Lower bounds from smaller clusters, for charges (−1, −1, +4, −2) of masses (10, 10, 1.5, 1)

Four point charges move in continuous three-dimensional space, with H = Σ pᵢ²/2mᵢ + Σᵢ<ⱼ qᵢqⱼ/rᵢⱼ and ħ = 1. Particles 1 to 4 have charges −1, −1, +4, −2 and masses 10, 10, 1.5, 1. E is the bottom of the spectrum, at zero total momentum, with identical particles symmetric in space. Labels such as 13 name groups of particles. Bound E by splitting H.

Bounds are rounded outwards (lower ones down, upper ones up). Gaps, and percentages of them, come from the printed numbers.

If H is split into pieces, E is at least the sum of their ground energies. An attraction −g/r with kinetic energy νk²/2, where the momentum k is conjugate to the separation, has the ground energy −g²/(2ν). An isolated pair has ν = 1/mᵢ + 1/mⱼ:
attracting pairs | g | ν | energy alone
13, 23 | 4 | 23/30 | −10.43
34 | 8 | 5/3 | −19.2

Drop the repulsions (12, 14, 24) and divide each particle's kinetic energy equally among its attractions. Rounded down, the pairs get ν₁₃ = ν₂₃ = 0.3222; ν₃₄ = 11/9, so E ≥ −½[2 × 16/0.3222 + 64/(11/9)] ≥ −75.841. Better, particle 3 gives 0.5 to 13 and 0.5 to 23. Then ν₁₃ = ν₂₃ = 13/30; ν₃₄ = 1, and E ≥ −½[2 × 16/(13/30) + 64/1] ≥ −68.924.

At zero total momentum p₁ can be eliminated, and any combination Σcₙpₙ with cⱼ − cᵢ = 1 (and c₁ = 0) is conjugate to the separation of i and j. A semidefinite program picks
k₁₃ = 0.435p₂ + p₃ + 0.579p₄, ν₁₃ = 0.528
k₂₃ = −0.435p₂ + 0.565p₃ + 0.145p₄, ν₂₃ = 0.528
k₃₄ = −0.215p₃ + 0.785p₄, ν₃₄ = 1.477
To three decimals, Σνk² is 0.2p₂² + 0.765p₃² + 1.098p₄² + 0.2p₂·p₃ + 0.199p₂·p₄ + 0.199p₃·p₄, and twice the kinetic energy is 0.2p₂² + 0.767p₃² + 1.1p₄² + 0.2p₂·p₃ + 0.2p₂·p₄ + 0.2p₃·p₄. Unrounded, the latter minus the former is positive semidefinite. So E ≥ −½[2 × 16/0.528 + 64/1.477] ≥ −51.969.

A triple can also keep part of a repulsion. Each takes a positive part of the kinetic form, which fixes its three ν (rounded here, with their shares of the isolated values; the rest of each is spent in triples that lack that pair). Its energy is at least inf (hφ)/φ for its Hamiltonian h and any φ > 0 (Barta). Here log φ is a polynomial of 255 terms in compactified distances, and Bernstein expansions verify the infimum. With optimized shares:
123: potential −2.28/r₁₃ − 2.28/r₂₃ + 1/r₁₂, with ν₁₃ = 0.4383 (57%), ν₂₃ = 0.4383 (57%), ν₁₂ = 0.0726 (36%). Its pair 13 alone would have −5.930, and the triple is above −10.4316.
134 (and likewise 234): potential −1.72/r₁₃ − 4/r₃₄ + 2/r₁₄, with ν₁₃ = 0.2591 (34%), ν₃₄ = 0.8133 (49%), ν₁₄ = 0.3946 (36%). Its pair 34 alone would have −9.836, and the triple is above −10.0439.
So E ≥ −10.4316 − 2 × 10.0439 ≥ −30.520.

From above, 200 correlated Gaussians give E ≤ −29.426, in ball arithmetic. Relative to that energy:
pieces | E ≥ | gap | seconds
pairs, equal shares | −75.841 | 158% | –
pairs, tuned shares | −68.924 | 134% | –
pairs, mixed momenta | −51.969 | 77% | 0.02
triples | −30.520 | 3.7% | 48
Thus −30.520 ≤ E ≤ −29.426, from the row for triples. Triples close 95% of the gap that pairs leave.

The rest is uncertified. The triples' own trial energies add up to −30.411, so up to about 10% of their gap comes from bounding them, and the rest from the splitting. With the repulsions dropped, the best triples would give about −50.6. In the Gaussian state the repulsion is 4.33 (12) and 11.7 (14, 24), or 71% of the pairs' gap of 22.543. Each triple's mean in that state exceeds its bound. The last column is the loss, relative to |E|, of the best splitting without that triple and its copies.
triple | mean | excess, over all copies | loss without it
123 | −10.1504 | 0.2812 | 19%
134 (×2) | −9.6383 | 0.8112 | 48%

The relaxations' optimal ⟨1/r⟩, beside the Gaussian state's:
pairs | coupling | pairs' optimum | triples' optimum | Gaussians
12 | +1 | dropped | 4.2 | 4.33
13, 23 | −4 | 7.58 | 5.5 | 5.41
14, 24 | +2 | dropped | 2.7 | 2.93
34 | −8 | 5.42 | 4.0 | 3.95